A one-dimensional cluster A₂BC with contact forces

The real line holds two bosons A of mass 5, one particle B of mass 1 and one particle C of mass 1. H = Σpᵢ²/2mᵢ + Σgᵢⱼδ(xᵢ − xⱼ) over six pairs (ħ = 1), where g(AA) = −3, g(AB) = −3, g(AC) = 0 and g(BC) = −1. Is A₂BC stable, and where is the bottom E of its spectrum?

Decimal bounds, including those on the margin of stability, are rounded outwards (lower ones down, upper ones up). Percentages come from the printed bounds.

A pair of reduced mass μ has the cusp exp(−κ|x|), with κ = −μg: κ(AA) = 3 × 5/2 = 15/2, κ(AB) = 3 × 5/6 = 5/2, κ(AC) = 0 × 5/6 = 0 and κ(BC) = 1 × 1/2 = 1/2. So A₂ is bound at −½ × 15/2 × 3 = −45/4, AB is bound at −½ × 5/2 × 3 = −15/4 and BC is bound at −½ × 1/2 × 1 = −1/4.

Hall–Post: the internal kinetic energy is the sum of the pairs' relative ones with weights (mᵢ + mⱼ)/12, and each weight divides that pair's energy. That gives E ≥ −(45/4)/(5/6) − 2 × (15/4)/(1/2) − (1/4)/(1/6) = −30.

Barta: E is at least the least Hψ/ψ of any positive ψ. The product ψ of the six cusps cancels every δ, and decays in each gap at the rate a = Σκ of the pairs spanning it. With vᵢ = −∂ᵢ ln ψ/mᵢ, the six orderings up to reflection have
ordering | a | v | Hψ/ψ = −Σ½mv² | probability
AABC | 10, 5, 1/2 | −2, 1, 9/2, 1/2 | −10 − 5/2 − 81/8 − 1/8 = −91/4 | 2/5
AACB | 10, 5, 11/2 | −2, 1, −1/2, 11/2 | −10 − 5/2 − 1/8 − 121/8 = −111/4 | 2/55
ABAC | 10, 21/2, 1/2 | −2, −1/2, 2, 1/2 | −10 − 1/8 − 10 − 1/8 = −81/4 | 4/21
ABCA | 10, 21/2, 10 | −2, −1/2, 1/2, 2 | −10 − 1/8 − 1/8 − 10 = −81/4 | 1/105
ACAB | 10, 21/2, 11/2 | −2, −1/2, 1, 11/2 | −10 − 1/8 − 5/2 − 121/8 = −111/4 | 4/231
BAAC | 11/2, 21/2, 1/2 | −11/2, −1, 2, 1/2 | −121/8 − 5/2 − 10 − 1/8 = −111/4 | 80/231
The least value, in AACB, ACAB and BAAC, proves E ≥ −111/4 = −27.7500. The probabilities go as 1/Πa, and averaging gives E ≤ −97/4 = −24.2500.

The v need not be a gradient. Squaring ∂ᵢ + mᵢvᵢ proves E ≥ −max Σ½mv² whenever the separation speeds of two neighbours, before and after their exchange, add up to at least −2g: 6 for AA, 6 for AB, 0 for AC and 2 for BC. The optimum rounds to this, with v reversed and negated in mirror images.
ordering | v | Σ½mv²
AABC | −2.08, 0.92, 4.69, 1.06 | 24.49185
AACB | −1.92, 1.08, −0.7, 4.93 | 24.52945
ABAC | −2.27, −0.11, 2.12, 0.82 | 24.4605
ABCA | −2.27, −0.17, 0.83, 2.13 | 24.5834
ACAB | −1.91, −0.72, 1.06, 4.96 | 24.48925
BAAC | −4.92, −1.08, 1.92, 0.73 | 24.50165
In BAAC, for instance, BA has 3.84 + 2.16 = 6 with ABAC, AA has 2 × 3 = 6 and AC has −1.19 + 1.19 = 0 with BACA. Hence E ≥ −24.5834.

For an upper bound, let the rate in a gap depend freely on the two groups that it separates: a = 10.4 for A–ABC, 5.1 for B–A₂C, 0.79 for C–A₂B, 5.4 for A₂–BC and 10.6 for AB–AC.
ordering | probability | v | Σ½mv² | contacts Σga
AABC | 0.3545 | −2.08, 1, 4.61, 0.79 | 24.25 | −31.2 − 16.2 − 0.79 = −48.19
AACB | 0.0549 | −2.08, 1, 0.3, 5.1 | 26.37 | −31.2 − 5.1 = −36.3
ABAC | 0.1806 | −2.08, −0.2, 1.962, 0.79 | 20.77 | −31.2 − 31.8 = −63
ABCA | 0.0137 | −2.08, −0.2, 0.2, 2.08 | 21.67 | −31.2 − 10.6 = −41.8
ACAB | 0.0280 | −2.08, −0.2, 1.1, 5.1 | 26.87 | −15.3
BAAC | 0.3683 | −5.1, −1.1, 1.962, 0.79 | 25.97 | −15.3 − 31.8 = −47.1
The unrounded entries give E ≤ −24.3934, and sums of 3, 8 and 24 such functions, with identical particles told apart and then symmetrized, give −24.4071, −24.4206 and −24.4242 (0.98 s).

Against E ≤ −24.4242, relative gaps are 23% for Hall–Post, 14% for Barta and 0.29% for the unrounded v, whose bound is −24.4942 (20 ms). Uncertified, the optimum's multipliers (and the trial state) give probability 0.386 (0.377) to BAAC, 0.332 (0.348) to AABC and 0.167 (0.177) to ABAC, the trial state's three likeliest orderings, while ⟨δ⟩ is 8.13 (8.17) for AA, 3.96 (3.93) for AB, 0.73 (0.71) for AC and 0.86 (0.74) for BC.

The same bound on the fragments gives thresholds of at least −24.0510 for C + A₂B, −23/2 for A₂ + BC, at least −11.2501 for B + A₂C, at least −4.1523 for A + ABC and −15/4 for AB + AC. So A₂BC is stable, by at least 0.3732, or about 1.5% of |E|.